A donor in a parabolic well and a perpendicular magnetic field

The confinement has ω_z = 0.5, and B = 0.5 lies along z. In effective atomic units and without spin, H = ½(p + A)² + 0.125z² − 1/r, with A = (−0.25y, 0.25x, 0). Enclose E, the lowest level with L_z = m = −2 and even parity under z → −z, in the 3D continuum.

Bounds, including intermediate ones, are rounded outwards (lower ones down, upper ones up). Gaps and percentages come from the printed numbers.

In this sector H = H₀ − 1/r with H₀ = ½p² + 0.03125ρ² + 0.125z² − 0.5, where ρ² = x² + y². Its transverse frequency is 0.25. Its spectrum in the sector starts at E₀ = 3·0.25 + 0.5·0.5 − 0.5 = 0.5.

Dropping the harmonic terms leaves the Coulomb level n = 3, so E ≥ −1/18 − 0.5. By the diamagnetic inequality, 0.445(p + A)² − 1/r ≥ −0.5/0.89. The rest of H is at least 0.1104, so E ≥ −0.4514. The tangent 0.03125ρ² ≥ 0.4399 − 1.54875/ρ² turns |m| = 2 into 0.95 and n into 1.95, so dropping the well in z, E ≥ −0.1916. Giving 0.15p² to the attraction puts its level n = 3 at −(1/18)/0.3. Then H₀ − 0.15p² starts at 1·√0.7 − 0.5 ≥ 0.3366. Together, E ≥ 0.1514. From above, the trial function r² e^(−λr) with nℓ = 3d has ⟨H⟩ = 0.5λ² − (1/3)λ − 0.5 + 0.625/λ², and λ = 1.2 gives E ≤ 0.2541.

To prove E ≥ ε, show that H − ε has no negative eigenvalue. For a share t of the kinetic energy, write H − ε = [t(p² + λ²)/2 − 1/r] + W. The bracket is diagonal in the Sturmians, which are Coulomb functions with the common exponent λ and ⟨1/r⟩ = 1. Its entries are tλn − 1, with n = radial nodes + ℓ + 1, so only the first few are negative. If W ≥ 0, then W ≥ WP(PWP)⁻¹PW for any projector P (Aronszajn), and with P on a few Sturmians that leaves a finite matrix. For one function φ, with w = ⟨s, Wφ⟩ on each Sturmian s, the determinant changes sign, so that one negative eigenvalue is lifted, if ⟨φ, Wφ⟩ + Σw²/(tλn − 1) < 0. Sturmians left out of a table have w = 0.

Take t = 0.2421, λ = 1.3 and ε = 0.1656. Then H₀ − 0.12105p² starts at 1·√0.7579 − 0.5 ≥ 0.37057. That is at least ε + tλ²/2 = 0.3701745, so W ≥ 0. For the single Sturmian φ with nℓ = 3d,
  Wφ = [2.95581/r − 1.5106 + 0.03125ρ² + 0.125z²]φ.
The table has each operator's element between s and φ at λ = 1. By scaling, w is their sum with the weights −1.5106/1.3 = −1.162, 0.03125/1.3³ ≈ 0.014224 and 0.125/1.3³ ≈ 0.056896, plus 2.95581 for s = φ.
s (nℓ) | overlap | ρ² | z² | w | tλn − 1 | w²/(tλn − 1)
3d | 3 | 36 | 6 | 0.32325 | −0.05581 | −1.8723
4d | −√6/2 | −18√6 | −3√6 | 0.37791 | 0.25892 | 0.55158
5d | 0 | 36√21/7 | 6√21/7 | 0.55871 | 0.57365 | 0.54416
5g | 0 | −30√7/7 | 30√7/7 | 0.48385 | 0.57365 | 0.40811
6d | 0 | −9√14/7 | −3√14/14 | −0.11405 | 0.88838 | 0.014642
6g | 0 | 3√70/7 | −3√70/7 | −0.15301 | 0.88838 | 0.026354
The last column and ⟨φ, Wφ⟩ = 0.32325 add up to −0.0042 < 0. That lifts the bracket's only negative entry, so E ≥ 0.1656.

Now P takes all Sturmians with n ≤ N. The upper bound is Rayleigh–Ritz's in the same shells, with its own λ, and both are checked in interval arithmetic.
N | functions | λ | t | lower | upper | gap/binding | seconds, given λ
3 | 1 | 1.3 | 0.2421 | 0.1657 | 0.255 | 0.27 | 0.02
4 | 2 | 1.2 | 0.265 | 0.1665 | 0.213 | 0.14 | 0.02
5 | 4 | 1.4 | 0.2195 | 0.1683 | 0.179 | 0.032 | 0.02
7 | 9 | 1.4 | 0.2193 | 0.16865 | 0.1702 | 0.0047 | 0.03
9 | 16 | 2 | 0.1315 | 0.168715 | 0.168888 | 5.2e-4 | 0.03
12 | 30 | 2 | 0.1315 | 0.168791 | 0.1688061 | 4.6e-5 | 0.04
16 | 56 | 2.5 | 0.091 | 0.168804629 | 0.168804685 | 1.7e-7 | 0.02
The binding energy obeys 0.331195315 ≤ E₀ − E ≤ 0.331195371, and relative gaps use its lower end. The earlier lower bounds fall short of the best upper one by 219% (free atom), 187% (diamagnetic inequality), 109% (tangent), 5.3% (shared kinetic energy) and 0.97% (one-function projection). For a host like InAs (mass 0.023, permittivity 15) the energy unit is 2.78 meV, so this level lies about 0.921 meV below E₀ at 0.276 T.

Keeping only the lowest angular momenta, at N = 12 and the same λ, with t searched afresh:
max ℓ | its weight in ψ at N = 16 (uncertified) | lower | upper
2 | 0.9679 | 0.1672 | 0.201
4 | 0.0309 | 0.16867 | 0.1708
6 | 0.0011 | 0.168734 | 0.16891
8 | 3.9e-5 | 0.168779 | 0.1688103

The best Ritz function's moments (uncertified), with the first trial's in brackets, are ⟨1/r⟩ ≈ 0.351 (0.400), ⟨ρ²⟩ ≈ 9.78 (8.33) and ⟨z²⟩ ≈ 0.931 (1.39).

Varying a factor on the confining frequencies:
factor | E₀ | binding at least | at most
0.3 | 0.325 | 0.30641 | 0.30643
0.7 | 0.425 | 0.32458 | 0.32459
1 | 0.5 | 0.33119 | 0.33120
1.4 | 0.6 | 0.33658 | 0.33662

The sector's lowest level of H + gρ² is concave in g, and its slope is the mean ⟨ρ²⟩. So the chords between lower bounds at ±g and E ≤ 0.168804685 enclose that mean.
g | lower at g | lower at −g | mean ≥ | ≤
0.009 | 0.251983019 | 0.074377440 | 9.2 | 10.5
0.0009 | 0.177555074 | 0.159944258 | 9.72 | 9.85
0.00009 | 0.169684548 | 0.167923611 | 9.776 | 9.790
The magnetic moment is −dE/dB = 1 − 0.125⟨ρ²⟩, so it lies between −0.2238 and −0.2220.